Proving the ground-state spin of an eight-site piece of the triangular lattice as a site energy varies

The sites, with one orbital each, lie on a triangular grid:

 1
   2   3
 4   5   6   7
           8

The 11 nearest-neighbour bonds are 1–2–3, 4–5–6–7–8, 2–4, 2–5, 3–5, 3–6 and 6–8. The Hamiltonian is H = −t Σ hᵢⱼ + U Σ nᵢ↑nᵢ↓, where hᵢⱼ = Σσ (c†ᵢσ cⱼσ + h.c.) hops along a bond. Here t = 1 and U = 8, so energies are in units of t.

Let H(λ) be this Hamiltonian with the energy of site 3 lowered by λ. E(S) is the finite model's lowest energy with 10 electrons and total spin S. Which spin is lowest at each point of 0 ≤ λ ≤ 1.5?

Lower bounds are rounded down, intervals where the spin is proved are rounded inwards, and those that contain a crossing outwards. Percentages come from the printed intervals.

Values on a grid prove nothing in between, but each E is a minimum of functions linear in λ, and so is concave. It therefore lies above the chord through any two lower bounds, between their points, and below the straight line ⟨H(λ)⟩ of any one trial state, whose slope is that state's occupation of the shifted sites, with a minus sign. The lower bounds below come from verified Cholesky factorizations (the numbers of multiplets are 1176 for S = 0 and 1512 for S = 1; 7.2 s in all), and the lines from the lowest state at each point, rounded upwards.

λ | E(0) ≥ | line above E(0) | E(1) ≥ | line above E(1) | other spins ≥
0 | 10.2608 | 10.2609 − 1.1775λ | 10.2908 | 10.2909 − 1.2222λ | 10.5575
0.5 | 9.6589 | 10.2754 − 1.2328λ | 9.6609 | 10.3114 − 1.3008λ | 9.9441
0.53 | 9.6219 | 10.2774 − 1.2367λ | 9.6218 | 10.3142 − 1.3062λ | 9.9062
0.8 | 9.2829 | 10.3033 − 1.2753λ | 9.2623 | 10.3483 − 1.3573λ | 9.5577
1.5 | 8.3451 | 10.4673 − 1.4146λ | 8.2596 | 10.5275 − 1.5118λ | 8.5828

The lines above E(1) from λ = 0.8 and 1.5 meet at λ ≈ 1.15987, at a height of 8.7740. The nearest rival chord, under E(0), is at 8.8008 there and clears both ends too, so S = 1 on that whole interval. Between λ = 0.8 and 0.53, the chord under E(0) minus the line 10.3483 − 1.3573λ above E(1) goes from 0.02044 to −0.007031, which gives S = 1 from 0.8 down to 0.600. The points were chosen one at a time, each near the middle of a long stretch that was still open. Using every interval's chords and the lines from its two ends, they decide this much:

point added | proved | share of the range left open
0 and 1.5 | S = 0 on (0, 0.16); S = 1 on (1.14, 1.5) | 65%
0.5 | S = 0 on (0, 0.51); S = 1 on (1.07, 1.5) | 37%
0.8 | S = 0 on (0, 0.519); S = 1 on (0.545, 1.5) | 1.7%
0.53 | S = 0 on (0, 0.5277); S = 1 on (0.5303, 1.5) | 0.17%

The singlet and the triplet cross somewhere in 0.5277 ≤ λ ≤ 0.5303. At λ = 0.53 their lines' slopes are −1.2367 and −1.3062, so raising λ favours the triplet.